Casimir inequalities for the spin-½ Heisenberg double comb

Each cell n ∈ ℤ has spins aₙ, bₙ and cₙ of length ½ (ħ = 1), and

H = Σₙ [2 bₙ·bₙ₊₁ + aₙ·bₙ + bₙ·cₙ].

Bound the ground-state energy per cell, e, in exact rationals by adding angular momenta.

Bounds and percentage ranges are rounded outwards (lower ends down, upper ends up), but a fraction's decimal after ≈ is rounded to the nearest. The gap and percentages come from the printed bounds.

Averaged over n, let x = ⟨bₙ·bₙ₊₁⟩ and y = ⟨aₙ·bₙ + bₙ·cₙ⟩/2, so that e = 2x + 2y. A block here is two groups of spins, with one coupling inside each and one between them. The pairs in a group of total length A add up to [A(A + 1) − Σs(s + 1)]/2, and groups of lengths A ≥ B have a scalar product in [−B(A + 1), AB]. A block's lowest level, averaged over its images under the lattice's symmetries, is a linear inequality on the means, and a linear program combines these.

Single bonds give x ≥ −3/4 and y ≥ −3/4, so e ≥ −3/2 − 3/2 = −3.

Blocks of three spins:
- b₁·(c₁ + b₂) ≥ −½×(1 + 1), so x + y ≥ −1 (the last optimum had −3/2).
Then e = 2(x + y) ≥ −2. An optimal point is x = −1/2, y = −1/2.

Blocks of four spins:
- b₁·(a₁ + c₁ + b₂) ≥ −½×(3/2 + 1), so x + 2y ≥ −5/4 (was −3/2).
- b₂·(b₁ + a₂ + b₃) ≥ −½×(3/2 + 1), so 2x + y ≥ −5/4 (was −3/2).
Then e = (2/3)(x + 2y) + (2/3)(2x + y) ≥ −5/6 − 5/6 = −5/3 ≈ −1.6667. An optimal point is x = −5/12, y = −5/12.

Blocks of five spins:
- b₂·(b₁ + a₂ + c₂ + b₃) ≥ −½×(2 + 1), so x + y ≥ −3/4 (was −5/6).
Then e = 2(x + y) ≥ −3/2 = −1.5. An optimal point is x = −1/2, y = −1/4. Such blocks of six gain nothing in x and y alone.

All two-group blocks of up to six among seven consecutive spins (ordered a₁, b₁, c₁, a₂, …), with 10 unknowns, stay at −3/2.

From above, take products of blocks in which two groups at full length are coupled to their least total spin. The projection theorem gives the moments, and a bond between blocks has their product. Periods of 1, 2 and 3 cells were searched.
- Single spins, repeated every two cells: point a₁, c₁, b₂ up and b₁, a₂, c₂ down. Then x = −1/4 and y = −1/4, so e ≤ −1.
- Pairs: nothing lower was found.
- Up to five spins, repeated every two cells: couple b₁ + a₂ + c₂ (spin 3/2) with c₁ + b₂ (spin 1) to total spin ½, pointing down, so that, for example, ⟨b₁·c₁⟩ = −5/12, ⟨bᶻ₁⟩ = −5/18 and ⟨cᶻ₁⟩ = 1/6; point a₁ up. Then x = (−5/12 − 5/108)/2 = −25/108 and y = (−5/36 − 3×5/12)/4 = −25/72, so e ≤ −125/108 ≈ −1.1574.

Numerically, locally translation-invariant density matrices on 11 spins certify e ≥ −1.448 (0.9 s for the best cluster tried), and a matrix-product state of bond dimension 32 certifies e ≤ −1.415 (0.9 s). The gap between the rational bounds −3/2 and −125/108 is 0.343, about 24% of |e| ≈ 1.415. By the numerical bounds, the rational lower bound's own error is 15 to 25% of that gap.

The matrix-product state has x = −0.330 and y = −0.378 (uncertified).

With coupling J on the y bonds, e = 2x + 2Jy. Other blocks then matter too:
- b₂·(b₁ + b₃) ≥ −½×(1 + 1), so x ≥ −1/2.
- b₁·(a₁ + c₁) ≥ −½×(1 + 1), so y ≥ −1/2.

J | optimal x, y | e ≥
0 to 1 | −1/2, −1/4 | −1 − (1/2)J
1 to 8 | −1/4, −1/2 | −1/2 − J